# Anderson's bound from overlapping clusters, with boundary terms: the π and unpaired electrons of the nitrate radical with its N–O4 bond stretched to 1.40 Å

The nitrate radical (NO₃, SMILES O=[N+]([O-])[O], with its heavy atoms numbered from the left), with its N–O4 bond stretched from 1.22 to 1.40 Å. It lies in the yz plane. Bond lengths in Å: O1–N, N–O3 1.22. We keep 7 electrons in 5 atom-centred combinations of ROHF/cc-pVDZ orbitals of the doublet, and freeze the other 24. They are 1 = px(O1), 2 = px(N), 3 = px(O3), 4 = px(O4), 5 = py(O4). Only the Coulomb integrals (pp|qq) and the larger exchange integrals (pq|pq) are kept, and the mean field of the others is included in h. Off-diagonal elements of h that are smaller than 30 millihartree are dropped.

H = Σ h_pq E_pq + ½ Σ (pq|rs) (E_pq E_rs − δ_qr E_ps), where E_pq = a†_p↑ a_q↑ + a†_p↓ a_q↓. It is defined by these rounded integrals, in units of 10 millihartree, with h_pq = h_qp and (pq|rs) = (qp|rs) = (rs|pq). Any others are zero.
h11 = −247, h22 = −296, h33 = −247, h44 = −317, h55 = −320, h12 = −16, h23 = −16, h24 = −11
(11|11) = 80, (11|22) = 39, (11|33) = 24, (11|44) = 23, (11|55) = 24, (22|22) = 79, (22|33) = 39, (22|44) = 35, (22|55) = 34, (33|33) = 80, (33|44) = 23, (33|55) = 24, (44|44) = 81, (44|55) = 73, (55|55) = 81
(45|45) = 4

Proved bounds are rounded outwards, and the gaps between them come from the printed numbers. Means, estimates and other approximate numbers below are rounded one at a time, so a list of them can miss its exact total in the last digit, and one that shows as zero may just be small. The bounds and gains that are used to compare choices come from unrounded coefficients, so a proof with rounded ones can differ from them. Choices that are combined are tuned again together, so their gains do not simply add.

The aim is to bound the lowest energy E of 7 electrons from below. If H is a sum of terms H_c on small clusters, and each has the lowest level e_c, then every H_c − e_c is a sum of squares, and E ≥ Σ e_c. Let z1 = E_11 − 1 be the excess of electrons in orbital 1, S1 its spin, T12 = E_12 + E_21 a hop and P12 = (E_12² + E_21²)/2 a pair hop, and so on.

## A trial state

For an upper bound use a Gutzwiller state ψ. Start from the determinant with these molecular orbitals, given as unnormalized combinations of orbitals 1 to 5:
two electrons in each of (25, 9, −3, 4, 0), (−6, 18, 50, 7, 0) and (50, 40, 49, 18, −24)
one up electron in (−10, 4, −10, 50, 3)
Expand it in occupations of the original orbitals, and multiply each term by g_p for every doubly occupied p, with g = (0.4, 0.9, 0.4, 0.45, 1).
Summing exactly over its determinants gives ⟨z⟩ ≈ (0.45, 0.10, 0.45, 0.00, 1.00) and E ≤ −1248.94.

## Making H short-ranged

Choose a few clusters so that every hop and exchange integral lies in one, preferring those whose couplings are strong and share an orbital: A = {1, 2, 3}, B = {1, 2, 4}, C = {2, 3, 4} and D = {2, 4, 5}. We allow at most four clusters of three orbitals, and stop sooner if an extra one would add little in that respect.
In terms of the z, H has the constant −1091, the linear terms −97 z1 − 109.5 z2 − 97 z3 − 124.5 z4 − 126.5 z5, and the repulsion ½ Σ J_pq z_p z_q, with J_pq = (pp|qq) − ½ (pq|pq) for p ≠ q and J_pp = (pp|pp). An exchange integral also contributes (pq|pq)(P_pq − 2 S_p·S_q). The repulsion reaches beyond the clusters, so split it into a part that fits inside them and a long-ranged part W(z) that is a sum of squares when the charges add up to zero. The more is kept inside, the less is lost with W. Tuned numerically for clusters that share each term equally, and rounded, the part inside is
24.8 z1² + 2 z2² + 24.8 z3² + 5.7 z4² + 2.9 z5² − 13.3 z1 z2 − 6.3 z1 z3 − 8.8 z1 z4 − 13.3 z2 z3 − 14.1 z2 z4 − 6.1 z2 z5 − 8.8 z3 z4 − 0.1 z4 z5
Exact elimination shows that the rest, W, is nonnegative for charges that add up to zero. So W(z − m) ≥ 0 for m = (0.5, 0.1, 0.4, 0, 1), which is near ⟨z⟩ and has the same sum as z. Dropping that square leaves W(z) − W(z − m), which has at most a constant and terms that are linear in z. Since Σ z = 2, we can also take a tuned chemical potential μ = −22.8 from every linear term and put it in the constant, which matters because the number of electrons in a cluster is not fixed. Then
H ≥ −1217.184 − 17.65 z1 + 7.97 z2 − 17.66 z3 + 2.93 z4 − 2.89 z5 + 24.8 z1² + 2 z2² + 24.8 z3² + 5.7 z4² + 2.9 z5² − 13.3 z1 z2 − 6.3 z1 z3 − 8.8 z1 z4 − 13.3 z2 z3 − 14.1 z2 z4 − 6.1 z2 z5 − 8.8 z3 z4 − 0.1 z4 z5 − 16 T12 − 16 T23 − 11 T24 − 8 S4·S5 + 4 P45

## Equal shares

Divide each term about equally among the clusters that contain it:
HA = −8.8 z1 + 2 z2 − 8.8 z3 + 12.4 z1² + 0.5 z2² + 12.4 z3² − 6.7 z1 z2 − 8 T12 − 6.3 z1 z3 − 6.7 z2 z3 − 8 T23
HB = −8.85 z1 + 2 z2 + z4 + 12.4 z1² + 0.5 z2² + 1.9 z4² − 6.6 z1 z2 − 8 T12 − 8.8 z1 z4 − 4.7 z2 z4 − 3.7 T24
HC = 2 z2 − 8.86 z3 + z4 + 0.5 z2² + 12.4 z3² + 1.9 z4² − 6.6 z2 z3 − 8 T23 − 4.7 z2 z4 − 3.7 T24 − 8.8 z3 z4
HD = 1.97 z2 + 0.93 z4 − 2.89 z5 + 0.5 z2² + 1.9 z4² + 2.9 z5² − 4.7 z2 z4 − 3.6 T24 − 6.1 z2 z5 − 0.1 z4 z5 − 8 S4·S5 + 4 P45

| cluster | lowest level, rounded down, with its three best numbers of electrons |
| --- | --- |
| A | −14.05 with 3 (doublet); −15.32 with 4 (singlet); −11.19 with 5 (doublet) |
| B | −11.23 with 3 (doublet); −11.27 with 4 (singlet); −11.15 with 6 (singlet) |
| C | −11.23 with 3 (doublet); −11.28 with 4 (singlet); −11.16 with 6 (singlet) |
| D | −5.61 with 0 (singlet); −5.48 with 2 (triplet); −5.59 with 6 (singlet) |

So E ≥ −1217.184 − 15.32 − 11.27 − 11.28 − 5.61 = −1260.664.

## Where the clusters disagree

The bound can be low because we dropped a square, or because the separate ground states of the clusters fail to fit together into one state of all the electrons. To fit, they must at least agree about the orbitals that they share. We compare seven types of operator on those orbitals: charges, squared charges, products of charges, hops, spin couplings, pair hops and hops times charges, by which we mean (z_p + z_q) T_pq. Here are the means in those ground states, for up to three operators of each type, on which they differ most.

| operator | in each cluster | in ψ |
| --- | --- | --- |
| z1 | 0.46 in A, 0.41 in B | 0.45 |
| z2 | 0.07 in A, −0.04 in B, −0.04 in C, −1.00 in D | 0.10 |
| z4 | 0.63 in B, 0.63 in C, −1.00 in D | 0.00 |
| z1² | 0.49 in A, 0.45 in B | 0.48 |
| z2² | 0.44 in A, 0.44 in B, 0.44 in C, 1.00 in D | 0.42 |
| z4² | 0.65 in B, 0.65 in C, 1.00 in D | 0.04 |
| z1 z2 | −0.18 in A, −0.25 in B | −0.14 |
| T12 | 1.33 in A, 1.45 in B | 1.28 |
| S1·S2 | −0.21 in A, −0.28 in B | −0.21 |
| P12 | 0.10 in A, 0.14 in B | 0.10 |
| (z1 + z2) T12 | 0.50 in A, 0.35 in B | 0.50 |
| z2 z3 | −0.18 in A, −0.25 in C | −0.15 |
| T23 | 1.33 in A, 1.45 in C | 1.29 |
| S2·S3 | −0.21 in A, −0.28 in C | −0.21 |
| P23 | 0.10 in A, 0.14 in C | 0.10 |
| (z2 + z3) T23 | 0.50 in A, 0.35 in C | 0.50 |
| z2 z4 | −0.23 in B, −0.23 in C, 1.00 in D | −0.02 |
| T24 | 1.21 in B, 1.21 in C, 0.00 in D | 0.43 |
| S2·S4 | −0.14 in B, −0.14 in C, 0.00 in D | −0.04 |
| P24 | 0.09 in B, 0.09 in C, 0.00 in D | 0.02 |
| (z2 + z4) T24 | 0.51 in B, 0.51 in C, 0.00 in D | 0.04 |

Adding x times an operator to one cluster and taking it from another leaves the sum unchanged. To first order it raises the bound by x times the difference of the means, so it should be added where its mean is larger. But that holds only until another level of a cluster becomes its lowest, which can be almost at once, as tuning μ tends to leave two levels nearly tied. So the means are only a guide. Even operators that aren't in H can be moved.

Here is the bound when some types of operator may be moved in the best way, with μ and the split of the repulsion tuned again each time (computed, not proved). With exactly equal shares it is about −1260.41, and all the types together would give about −1251.70. To find which of them matter, add them one at a time, best first. Stop at four, or once all the rest would gain less than 1 millihartree or 8% of the remaining gap to the upper bound. Besides rounding, two things can make a proof fall short of these bounds: its tuning favours small coefficients, and leaves W a safety margin.

Alone: charges, −1254.79; squared charges, −1260.05; products of charges, −1260.40; hops, −1260.05; spin couplings, −1259.63; pair hops, −1260.11; hops times charges, −1259.27. Take the charges.

Adding next: squared charges, −1254.18; products of charges, −1254.31; hops, −1254.74; spin couplings, −1254.21; pair hops, −1254.74; hops times charges, −1254.23. Take the squared charges.

Adding next: products of charges, −1253.72; hops, −1254.00; spin couplings, −1253.67; pair hops, −1254.14; hops times charges, −1253.66. Take the hops times charges.

Adding next: products of charges, −1253.39; hops, −1253.66; spin couplings, −1253.26; pair hops, −1253.66. Take the spin couplings.

## A second bound

Tuned again for that choice, and rounded, the part inside is
22.8 z1² + 7.6 z2² + 22.8 z3² + 22.5 z4² + 33.6 z5² − 10 z1 z2 − 10.4 z1 z3 − 12.1 z1 z4 − 10 z2 z3 − 14.6 z2 z4 − 4.6 z2 z5 − 12.1 z3 z4 + 46.3 z4 z5
Exact elimination shows that the new W is also nonnegative for charges that add up to zero. With the same m, and μ = −21.6,
H ≥ −1185.221 − 15.54 z1 + 1.18 z2 − 15.54 z3 − 41.65 z4 − 65.64 z5 + 22.8 z1² + 7.6 z2² + 22.8 z3² + 22.5 z4² + 33.6 z5² − 10 z1 z2 − 10.4 z1 z3 − 12.1 z1 z4 − 10 z2 z3 − 14.6 z2 z4 − 4.6 z2 z5 − 12.1 z3 z4 + 46.3 z4 z5 − 16 T12 − 16 T23 − 11 T24 − 8 S4·S5 + 4 P45

Letting the charges, squared charges, hops times charges and spin couplings move, and rounding, gives
HA = −7 z1 − 4.6 z2 − 7 z3 + 11 z1² + 3.9 z2² + 11 z3² − 5 z1 z2 − 8 T12 + 0.2 S1·S2 + 2.3(z1 + z2) T12 − 10.4 z1 z3 − 5 z2 z3 − 8 T23 + 0.2 S2·S3 + 2.3(z2 + z3) T23
HB = −8.54 z1 − 0.1 z2 + 1.2 z4 + 11.8 z1² + 1.5 z2² + 5 z4² − 5 z1 z2 − 8 T12 − 0.2 S1·S2 − 2.3(z1 + z2) T12 − 12.1 z1 z4 − 4.9 z2 z4 − 3.7 T24 + 1.4 S2·S4 + 1.5(z2 + z4) T24
HC = −0.1 z2 − 8.54 z3 + 1.2 z4 + 1.5 z2² + 11.8 z3² + 5 z4² − 5 z2 z3 − 8 T23 − 0.2 S2·S3 − 2.3(z2 + z3) T23 − 4.9 z2 z4 − 3.7 T24 + 1.4 S2·S4 + 1.5(z2 + z4) T24 − 12.1 z3 z4
HD = 5.98 z2 − 44.05 z4 − 65.64 z5 + 0.7 z2² + 12.5 z4² + 33.6 z5² − 4.8 z2 z4 − 3.6 T24 − 2.8 S2·S4 − 3(z2 + z4) T24 − 4.6 z2 z5 + 46.3 z4 z5 − 8 S4·S5 + 4 P45

| cluster | lowest level, rounded down, with its three best numbers of electrons |
| --- | --- |
| A | −13.07 with 3 (doublet); −13.06 with 4 (singlet); −13.1 with 6 (singlet) |
| B | −11.16 with 3 (doublet); −11.19 with 4 (singlet); −11.14 with 6 (singlet) |
| C | −11.16 with 3 (doublet); −11.19 with 4 (singlet); −11.14 with 6 (singlet) |
| D | −32.79 with 3 (doublet); −32.75 with 4 (singlet); −32.78 with 5 (doublet) |

So E ≥ −1185.221 − 13.1 − 11.19 − 11.19 − 32.79 = −1253.491.

The lower bound is at most 4.56 below the upper bound. Evaluating each nonnegative part in ψ shows where that slack lies.

| part | slack |
| --- | --- |
| the dropped square W(z − m) | 0.05 |
| cluster A, above its lowest level | 0.49 |
| cluster B, above its lowest level | 1.89 |
| cluster C, above its lowest level | 1.81 |
| cluster D, above its lowest level | 0.30 |
| rounding of the total and of the rows above | 0.02 |

## Result

So, rounding outwards, −1253.50 ≤ E ≤ −1248.94 is proved for this Hamiltonian. The window is 4.56 wide (about 46 millihartree). Diagonalizing in floating point gives E ≈ −1249.11, which isn't part of the proof.

# The same method for the π and unpaired electrons of the nitrate radical with its N–O4 bond stretched to 2.00 Å

The nitrate radical (NO₃, SMILES O=[N+]([O-])[O], with its heavy atoms numbered from the left), with its N–O4 bond stretched from 1.22 to 2.00 Å. It lies in the yz plane. Bond lengths in Å: O1–N, N–O3 1.22. We keep 7 electrons in 5 atom-centred combinations of ROHF/cc-pVDZ orbitals of the doublet, and freeze the other 24. They are 1 = px(O1), 2 = px(N), 3 = px(O3), 4 = px(O4), 5 = py(O4). Only the Coulomb integrals (pp|qq) and the larger exchange integrals (pq|pq) are kept, and the mean field of the others is included in h. Off-diagonal elements of h that are smaller than 30 millihartree are dropped.

H = Σ h_pq E_pq + ½ Σ (pq|rs) (E_pq E_rs − δ_qr E_ps), where E_pq = a†_p↑ a_q↑ + a†_p↓ a_q↓. It is defined by these rounded integrals, in units of 10 millihartree, with h_pq = h_qp and (pq|rs) = (qp|rs) = (rs|pq). Any others are zero.
h11 = −235, h22 = −263, h33 = −235, h44 = −292, h55 = −295, h12 = −16, h23 = −16, h24 = −3
(11|11) = 81, (11|22) = 39, (11|33) = 24, (11|44) = 18, (11|55) = 19, (22|22) = 78, (22|33) = 39, (22|44) = 25, (22|55) = 25, (33|33) = 81, (33|44) = 18, (33|55) = 19, (44|44) = 80, (44|55) = 74, (55|55) = 83
(45|45) = 4

The aim is to bound the lowest energy E of 7 electrons from below.

## A trial state

For an upper bound use a Gutzwiller state ψ. Start from the determinant with these molecular orbitals, given as unnormalized combinations of orbitals 1 to 5:
two electrons in each of (50, 17, −4, 0, 0), (−4, 17, 50, 0, 0) and (−1, 2, −1, 50, 0)
one up electron in (0, 0, 0, 0, 1)
Expand it in occupations of the original orbitals, and multiply each term by g_p for every doubly occupied p, with g = (0.4, 0.9, 0.4, 1, 1).
Summing exactly over its determinants gives ⟨z⟩ ≈ (0.47, 0.07, 0.47, 1.00, 0.00) and E ≤ −1173.33.

## Making H short-ranged

Choose a few clusters so that every hop and exchange integral lies in one, preferring those whose couplings are strong and share an orbital: A = {1, 2, 3}, B = {1, 2, 4}, C = {2, 3, 4} and D = {2, 4, 5}. We allow at most four clusters of three orbitals, and stop sooner if an extra one would add little in that respect.
In terms of the z, H has the constant −1022, the linear terms −94.5 z1 − 96 z2 − 94.5 z3 − 119 z4 − 118.5 z5, and the repulsion ½ Σ J_pq z_p z_q, with J_pq = (pp|qq) − ½ (pq|pq) for p ≠ q and J_pp = (pp|pp). An exchange integral also contributes (pq|pq)(P_pq − 2 S_p·S_q). The repulsion reaches beyond the clusters, so split it into a part that fits inside them and a long-ranged part W(z) that is a sum of squares when the charges add up to zero. Tuned numerically for clusters that share each term equally, and rounded, the part inside is
25 z1² + 3.1 z2² + 25 z3² − 0.6 z4² + 9.2 z5² − 11 z1 z2 − 7 z1 z3 − 6.1 z1 z4 − 11 z2 z3 − 4.8 z2 z4 − 0.4 z2 z5 − 6.1 z3 z4 − 0.8 z4 z5
Exact elimination shows that the rest, W, is nonnegative for charges that add up to zero. So W(z − m) ≥ 0 for m = (0.5, 0, 0.5, 1, 0), which is near ⟨z⟩ and has the same sum as z. Dropping that square leaves W(z) − W(z − m), which has at most a constant and terms that are linear in z. Since Σ z = 2, we can also take a tuned chemical potential μ = −16.2 from every linear term and put it in the constant, which matters because the number of electrons in a cluster is not fixed. Then
H ≥ −1134.6 − 23.2 z1 − 23.2 z3 + 2.5 z4 − 10.5 z5 + 25 z1² + 3.1 z2² + 25 z3² − 0.6 z4² + 9.2 z5² − 11 z1 z2 − 7 z1 z3 − 6.1 z1 z4 − 11 z2 z3 − 4.8 z2 z4 − 0.4 z2 z5 − 6.1 z3 z4 − 0.8 z4 z5 − 16 T12 − 16 T23 − 3 T24 − 8 S4·S5 + 4 P45

## Equal shares

Divide each term about equally among the clusters that contain it:
HA = −11.6 z1 − 11.6 z3 + 12.5 z1² + 0.8 z2² + 12.5 z3² − 5.5 z1 z2 − 8 T12 − 7 z1 z3 − 5.5 z2 z3 − 8 T23
HB = −11.6 z1 + 0.8 z4 + 12.5 z1² + 0.8 z2² − 0.2 z4² − 5.5 z1 z2 − 8 T12 − 6.1 z1 z4 − 1.6 z2 z4 − T24
HC = −11.6 z3 + 0.8 z4 + 0.8 z2² + 12.5 z3² − 0.2 z4² − 5.5 z2 z3 − 8 T23 − 1.6 z2 z4 − T24 − 6.1 z3 z4
HD = 0.9 z4 − 10.5 z5 + 0.7 z2² − 0.2 z4² + 9.2 z5² − 1.6 z2 z4 − T24 − 0.4 z2 z5 − 0.8 z4 z5 − 8 S4·S5 + 4 P45

| cluster | lowest level, rounded down, with its three best numbers of electrons |
| --- | --- |
| A | −18.46 with 4 (singlet); −15.84 with 5 (doublet); −15.4 with 6 (singlet) |
| B | −11.39 with 4 (singlet); −10.79 with 5 (doublet); −10.9 with 6 (singlet) |
| C | −11.39 with 4 (singlet); −10.79 with 5 (doublet); −10.9 with 6 (singlet) |
| D | −2.73 with 2 (singlet); −2.68 with 4 (singlet); −2.7 with 6 (singlet) |

So E ≥ −1134.6 − 18.46 − 11.39 − 11.39 − 2.73 = −1178.57.

## Where the clusters disagree

The bound can be low because we dropped a square, or because the separate ground states of the clusters fail to fit together into one state of all the electrons. Here are the means in those ground states, for up to three operators of each type, on which they differ most.

| operator | in each cluster | in ψ |
| --- | --- | --- |
| z2 | −0.01 in A, −0.28 in B, −0.28 in C, −1.00 in D | 0.07 |
| z3 | 0.50 in A, 0.35 in C | 0.47 |
| z4 | 0.93 in B, 0.93 in C, −0.95 in D | 1.00 |
| z1² | 0.53 in A, 0.42 in B | 0.50 |
| z2² | 0.44 in A, 0.41 in B, 0.41 in C, 1.00 in D | 0.41 |
| z3² | 0.53 in A, 0.42 in C | 0.50 |
| z1 z2 | −0.23 in A, −0.38 in B | −0.17 |
| T12 | 1.34 in A, 1.68 in B | 1.32 |
| S1·S2 | −0.21 in A, −0.41 in B | −0.22 |
| P12 | 0.11 in A, 0.21 in B | 0.11 |
| (z1 + z2) T12 | 0.46 in A, 0.07 in B | 0.49 |
| z2 z3 | −0.23 in A, −0.38 in C | −0.17 |
| T23 | 1.34 in A, 1.68 in C | 1.32 |
| S2·S3 | −0.21 in A, −0.41 in C | −0.22 |
| P23 | 0.11 in A, 0.21 in C | 0.11 |
| (z2 + z3) T23 | 0.46 in A, 0.07 in C | 0.49 |
| z2 z4 | −0.32 in B, −0.32 in C, 0.95 in D | 0.06 |
| T24 | 0.61 in B, 0.61 in C, 0.00 in D | 0.10 |
| S2·S4 | −0.03 in B, −0.03 in C, 0.00 in D | 0.00 |
| (z2 + z4) T24 | 0.28 in B, 0.28 in C, 0.00 in D | 0.06 |

Here is the bound when some types of operator may be moved in the best way, with μ and the split of the repulsion tuned again each time (computed, not proved). With exactly equal shares it is about −1178.43, and all the types together would give about −1173.39.

Alone: charges, −1174.67; squared charges, −1176.96; products of charges, −1177.78; hops, −1177.05; spin couplings, −1176.21; pair hops, −1177.91; hops times charges, −1177.11. Take the charges.

Adding next: squared charges, −1173.79; products of charges, −1174.33; hops, −1174.37; spin couplings, −1174.40; pair hops, −1174.65; hops times charges, −1174.46. Take the squared charges.

Adding next: products of charges, −1173.79; hops, −1173.39; spin couplings, −1173.78; pair hops, −1173.79; hops times charges, −1173.54. Take the hops.

## A second bound

Tuned again for that choice, and rounded, the part inside is
22 z1² + 12.1 z2² + 22 z3² + 31.8 z4² + 28.3 z5² − 6.3 z1 z2 − 12.9 z1 z3 + 0.3 z1 z4 − 6.3 z2 z3 − 0.9 z2 z4 − 2.2 z2 z5 + 0.3 z3 z4 + 51 z4 z5
Exact elimination shows that the new W is also nonnegative for charges that add up to zero. With the same m, and μ = −13.9,
H ≥ −1094.175 − 25.95 z1 − 10.9 z2 − 25.95 z3 − 71 z4 − 64.6 z5 + 22 z1² + 12.1 z2² + 22 z3² + 31.8 z4² + 28.3 z5² − 6.3 z1 z2 − 12.9 z1 z3 + 0.3 z1 z4 − 6.3 z2 z3 − 0.9 z2 z4 − 2.2 z2 z5 + 0.3 z3 z4 + 51 z4 z5 − 16 T12 − 16 T23 − 3 T24 − 8 S4·S5 + 4 P45

Letting the charges, squared charges and hops move, and rounding, gives
HA = −12.6 z1 − 8.4 z2 − 12.6 z3 + 12.6 z1² + 11.2 z2² + 12.6 z3² − 3.1 z1 z2 − 10.6 T12 − 12.9 z1 z3 − 3.1 z2 z3 − 10.6 T23
HB = −13.35 z1 − 1.3 z2 − 10.6 z4 + 9.4 z1² + 0.5 z2² + 10.4 z4² − 3.2 z1 z2 − 5.4 T12 + 0.3 z1 z4 − 0.3 z2 z4
HC = −1.3 z2 − 13.35 z3 − 10.6 z4 + 0.5 z2² + 9.4 z3² + 10.4 z4² − 3.2 z2 z3 − 5.4 T23 − 0.3 z2 z4 + 0.3 z3 z4
HD = 0.1 z2 − 49.8 z4 − 64.6 z5 − 0.1 z2² + 11 z4² + 28.3 z5² − 0.3 z2 z4 − 3 T24 − 2.2 z2 z5 + 51 z4 z5 − 8 S4·S5 + 4 P45

| cluster | lowest level, rounded down, with its three best numbers of electrons |
| --- | --- |
| A | −17.07 with 3 (doublet); −24.02 with 4 (singlet); −22.87 with 5 (doublet) |
| B | −8.12 with 3 (doublet); −8.13 with 5 (doublet); −8.15 with 6 (singlet) |
| C | −8.12 with 3 (doublet); −8.13 with 5 (doublet); −8.15 with 6 (singlet) |
| D | −39.17 with 3 (doublet); −39.09 with 4 (singlet); −39.1 with 5 (doublet) |

So E ≥ −1094.175 − 24.02 − 8.15 − 8.15 − 39.17 = −1173.665.

The lower bound is at most 0.34 below the upper bound.

| part | slack |
| --- | --- |
| the dropped square W(z − m) | 0.07 |
| cluster A, above its lowest level | 0.05 |
| cluster B, above its lowest level | 0.04 |
| cluster C, above its lowest level | 0.04 |
| cluster D, above its lowest level | 0.12 |
| rounding of the total and of the rows above | 0.02 |

## Result

So, rounding outwards, −1173.67 ≤ E ≤ −1173.33 is proved for this Hamiltonian. The window is 0.34 wide (about 3.4 millihartree). Diagonalizing in floating point gives E ≈ −1173.39, which isn't part of the proof.

# The same method for 8 electrons in 6 orbitals of the molecule O=CC=[SiH2]

The molecule C₂H₄OSi (SMILES O=CC=[SiH2], with its heavy atoms numbered from the left). It lies in the xy plane. Bond lengths in Å: O–C2 1.22; C3–Si 1.78. We keep 8 electrons in 6 atom-centred combinations of RHF/6-31G* orbitals, and freeze the other 30. They are 1 = sp(O), 2 = pz(O), 3 = pz(C2), 4 = p(O), 5 = pz(C3), 6 = pz(Si). Only the Coulomb integrals (pp|qq) and the larger exchange integrals (pq|pq) are kept, and the mean field of the others is included in h. Off-diagonal elements of h that are smaller than 40 millihartree are dropped.

H = Σ h_pq E_pq + ½ Σ (pq|rs) (E_pq E_rs − δ_qr E_ps), where E_pq = a†_p↑ a_q↑ + a†_p↓ a_q↓. It is defined by these rounded integrals, in units of 5 millihartree, with h_pq = h_qp and (pq|rs) = (qp|rs) = (rs|pq). Any others are zero.
h11 = −910, h22 = −842, h33 = −533, h44 = −825, h55 = −406, h66 = −305, h23 = −34, h35 = −27, h56 = −18
(11|11) = 174, (11|22) = 147, (11|33) = 65, (11|44) = 140, (11|55) = 39, (11|66) = 33, (22|22) = 161, (22|33) = 75, (22|44) = 139, (22|55) = 43, (22|66) = 34, (33|33) = 129, (33|44) = 74, (33|55) = 63, (33|66) = 36, (44|44) = 148, (44|55) = 44, (44|66) = 35, (55|55) = 119, (55|66) = 51, (66|66) = 75
(12|12) = 22, (14|14) = 20, (24|24) = 8

The aim is to bound the lowest energy E of 8 electrons from below.

## A trial state

For an upper bound use a Gutzwiller state ψ. Start from the determinant with these molecular orbitals, given as unnormalized combinations of orbitals 1 to 6:
two electrons in each of (1, 0, 0, 0, 0, 0), (0, 20, 8, 0, 0, −3), (0, 0, 0, 1, 0, 0) and (0, 0, 7, 0, 20, 18)
Expand it in occupations of the original orbitals, and multiply each term by g_p for every doubly occupied p, with g = (1, 0.45, 0.9, 1, 0.75, 0.45).
Summing exactly over its determinants gives ⟨z⟩ ≈ (1.00, 0.32, −0.24, 1.00, 0.11, −0.19) and E ≤ −3369.12.

## Making H short-ranged

Choose a few clusters so that every hop and exchange integral lies in one, preferring those whose couplings are strong and share an orbital: A = {1, 2, 3}, B = {1, 2, 4}, C = {2, 3, 5} and D = {3, 5, 6}. We allow at most four clusters of three orbitals, and stop sooner if an extra one would add little in that respect.
In terms of the z, H has the constant −2828, the linear terms −420 z1 − 338.5 z2 − 155.5 z3 − 333 z4 − 106.5 z5 − 78.5 z6, and the repulsion ½ Σ J_pq z_p z_q, with J_pq = (pp|qq) − ½ (pq|pq) for p ≠ q and J_pp = (pp|pp). An exchange integral also contributes (pq|pq)(P_pq − 2 S_p·S_q). The repulsion reaches beyond the clusters, so split it into a part that fits inside them and a long-ranged part W(z) that is a sum of squares when the charges add up to zero. Tuned numerically for clusters that share each term equally, and rounded, the part inside is
−24.3 z1² + 13.1 z2² + 29.3 z3² − 0.9 z4² + 39 z5² + 44.7 z6² − 19.9 z1 z2 − 21.5 z1 z3 − 17.2 z1 z4 − 16.1 z2 z3 + 14 z2 z4 − 10.1 z2 z5 + 15.3 z3 z5 + 16.3 z3 z6 + 40.7 z5 z6
Exact elimination shows that the rest, W, is nonnegative for charges that add up to zero. So W(z − m) ≥ 0 for m = (1, 0.3, −0.2, 1, 0.1, −0.2), which is near ⟨z⟩ and has the same sum as z. Dropping that square leaves W(z) − W(z − m), which has at most a constant and terms that are linear in z. Since Σ z = 2, we can also take a tuned chemical potential μ = −15.6 from every linear term and put it in the constant, which matters because the number of electrons in a cluster is not fixed. Then
H ≥ −3239.376 − 7.83 z1 − 25.27 z2 + 34.68 z3 − 1.5 z4 + 0.53 z5 + 15.27 z6 − 24.3 z1² + 13.1 z2² + 29.3 z3² − 0.9 z4² + 39 z5² + 44.7 z6² − 19.9 z1 z2 − 21.5 z1 z3 − 17.2 z1 z4 − 16.1 z2 z3 + 14 z2 z4 − 10.1 z2 z5 + 15.3 z3 z5 + 16.3 z3 z6 + 40.7 z5 z6 − 44 S1·S2 + 22 P12 − 40 S1·S4 + 20 P14 − 34 T23 − 16 S2·S4 + 8 P24 − 27 T35 − 18 T56

## Equal shares

Divide each term about equally among the clusters that contain it:
HA = −3.9 z1 − 8.4 z2 + 11.6 z3 − 12.2 z1² + 4.4 z2² + 9.8 z3² − 9.9 z1 z2 − 22 S1·S2 + 11 P12 − 21.5 z1 z3 − 8.1 z2 z3 − 17 T23
HB = −3.93 z1 − 8.4 z2 − 1.5 z4 − 12.1 z1² + 4.4 z2² − 0.9 z4² − 10 z1 z2 − 22 S1·S2 + 11 P12 − 17.2 z1 z4 − 40 S1·S4 + 20 P14 + 14 z2 z4 − 16 S2·S4 + 8 P24
HC = −8.47 z2 + 11.6 z3 + 0.3 z5 + 4.3 z2² + 9.8 z3² + 19.5 z5² − 8 z2 z3 − 17 T23 − 10.1 z2 z5 + 7.7 z3 z5 − 13.5 T35
HD = 11.48 z3 + 0.23 z5 + 15.27 z6 + 9.7 z3² + 19.5 z5² + 44.7 z6² + 7.6 z3 z5 − 13.5 T35 + 16.3 z3 z6 + 40.7 z5 z6 − 18 T56

| cluster | lowest level, rounded down, with its three best numbers of electrons |
| --- | --- |
| A | −41.45 with 2 (singlet); −41.45 with 4 (singlet); −41.45 with 5 (doublet) |
| B | −35.59 with 4 (singlet); −35.63 with 5 (doublet); −35.63 with 6 (singlet) |
| C | −25.49 with 2 (singlet); −33.62 with 3 (doublet); −33.7 with 4 (singlet) |
| D | −33.55 with 2 (singlet); −33.61 with 3 (doublet); −13.84 with 4 (singlet) |

So E ≥ −3239.376 − 41.45 − 35.63 − 33.7 − 33.61 = −3383.766.

## Where the clusters disagree

The bound can be low because we dropped a square, or because the separate ground states of the clusters fail to fit together into one state of all the electrons. The lowest levels are tied in B, so there we pick one of the ground states. Here are the means in those ground states, for up to three operators of each type, on which they differ most.

| operator | in each cluster | in ψ |
| --- | --- | --- |
| z2 | 0.12 in A, 0.00 in B, 0.78 in C | 0.32 |
| z3 | −0.11 in A, −0.19 in C, −0.04 in D | −0.24 |
| z5 | 0.41 in C, 0.19 in D | 0.11 |
| z2² | 0.36 in A, 0.00 in B, 0.79 in C | 0.40 |
| z3² | 0.36 in A, 0.44 in C, 0.16 in D | 0.40 |
| z5² | 0.49 in C, 0.42 in D | 0.32 |
| z1 z2 | 0.11 in A, 0.00 in B | 0.32 |
| P12 | −0.04 in A, 0.00 in B | 0.00 |
| z2 z3 | −0.36 in A, −0.28 in C | −0.34 |
| T23 | 1.89 in A, 1.03 in C | 1.65 |
| S2·S3 | −0.48 in A, −0.10 in C | −0.40 |
| P23 | 0.34 in A, 0.09 in C | 0.21 |
| (z2 + z3) T23 | 0.00 in A, 0.38 in C | 0.08 |
| z3 z5 | −0.35 in C, −0.12 in D | −0.09 |
| T35 | 1.61 in C, 0.98 in D | 0.74 |
| S3·S5 | −0.32 in C, −0.18 in D | −0.07 |
| P35 | 0.22 in C, 0.12 in D | 0.06 |
| (z3 + z5) T35 | 0.21 in C, 0.07 in D | −0.06 |

Here is the bound when some types of operator may be moved in the best way, with μ and the split of the repulsion tuned again each time (computed, not proved). With exactly equal shares it is about −3383.62, and all the types together would give about −3369.85.

Alone: charges, −3376.96; squared charges, −3379.45; products of charges, −3383.43; hops, −3381.96; spin couplings, −3382.07; pair hops, −3382.90; hops times charges, −3383.32. Take the charges.

Adding next: squared charges, −3373.08; products of charges, −3376.70; hops, −3376.36; spin couplings, −3376.54; pair hops, −3376.79; hops times charges, −3376.83. Take the squared charges.

Adding next: products of charges, −3372.09; hops, −3370.36; spin couplings, −3370.99; pair hops, −3371.83; hops times charges, −3372.94. Take the hops.

Adding next: products of charges, −3370.34; spin couplings, −3370.07; pair hops, −3370.34; hops times charges, −3370.09. Take the spin couplings.

## A second bound

Tuned again for that choice, and rounded, the part inside is
36.2 z1² + 47.2 z2² + 23 z3² + 38.3 z4² + 48.1 z5² + 36.5 z6² + 74.2 z1 z2 − 3.9 z1 z3 + 53.1 z1 z4 + 0.3 z2 z3 + 68.8 z2 z4 − 1.6 z2 z5 + 10.2 z3 z5 − 6.1 z3 z6 + 38.9 z5 z6
Exact elimination shows that the new W is also nonnegative for charges that add up to zero. With the same m, and μ = −22,
H ≥ −3039.933 − 217.44 z1 − 185.8 z2 + 12.07 z3 − 160.24 z4 + 1.18 z5 + 14.09 z6 + 36.2 z1² + 47.2 z2² + 23 z3² + 38.3 z4² + 48.1 z5² + 36.5 z6² + 74.2 z1 z2 − 3.9 z1 z3 + 53.1 z1 z4 + 0.3 z2 z3 + 68.8 z2 z4 − 1.6 z2 z5 + 10.2 z3 z5 − 6.1 z3 z6 + 38.9 z5 z6 − 44 S1·S2 + 22 P12 − 40 S1·S4 + 20 P14 − 34 T23 − 16 S2·S4 + 8 P24 − 27 T35 − 18 T56

Letting the charges, squared charges, hops and spin couplings move, and rounding, gives
HA = −99.3 z1 − 37.6 z2 + 3.8 z3 + 18.1 z1² + 0.5 z2² + 0.1 z3² + 37.1 z1 z2 − 22 S1·S2 + 11 P12 − 3.9 z1 z3 + 0.1 z2 z3
HB = −118.14 z1 − 107.1 z2 − 160.24 z4 + 18.1 z1² + 1.2 z2² + 38.3 z4² + 37.1 z1 z2 − 22 S1·S2 + 11 P12 + 53.1 z1 z4 − 40 S1·S4 + 20 P14 + 68.8 z2 z4 − 16 S2·S4 + 8 P24
HC = −41.1 z2 + 11 z3 + 3.9 z5 + 45.5 z2² + 22.5 z3² − 0.7 z5² + 0.2 z2 z3 − 34 T23 − 1.6 z2 z5 + 5.1 z3 z5 − 11.5 T35 + 8.2 S3·S5
HD = −2.73 z3 − 2.72 z5 + 14.09 z6 + 0.4 z3² + 48.8 z5² + 36.5 z6² + 5.1 z3 z5 − 15.5 T35 − 8.2 S3·S5 − 6.1 z3 z6 + 38.9 z5 z6 − 18 T56

| cluster | lowest level, rounded down, with its three best numbers of electrons |
| --- | --- |
| A | −81.18 with 3 (doublet); −81.22 with 4 (singlet); −81.2 with 5 (doublet) |
| B | −168.89 with 4 (singlet); −168.88 with 5 (doublet); −168.88 with 6 (singlet) |
| C | −54.04 with 2 (singlet); −54.08 with 3 (doublet); −54.06 with 4 (singlet) |
| D | −26.15 with 2 (singlet); −26.07 with 3 (doublet); −26.08 with 4 (singlet) |

So E ≥ −3039.933 − 81.22 − 168.89 − 54.08 − 26.15 = −3370.273.

The lower bound is at most 1.16 below the upper bound.

| part | slack |
| --- | --- |
| the dropped square W(z − m) | 0.12 |
| cluster A, above its lowest level | 0.09 |
| cluster B, above its lowest level | 0.11 |
| cluster C, above its lowest level | 0.37 |
| cluster D, above its lowest level | 0.45 |
| rounding of the total and of the rows above | 0.02 |

## Result

So, rounding outwards, −3370.28 ≤ E ≤ −3369.12 is proved for this Hamiltonian. The window is 1.16 wide (about 5.8 millihartree). Diagonalizing in floating point gives E ≈ −3369.68, which isn't part of the proof.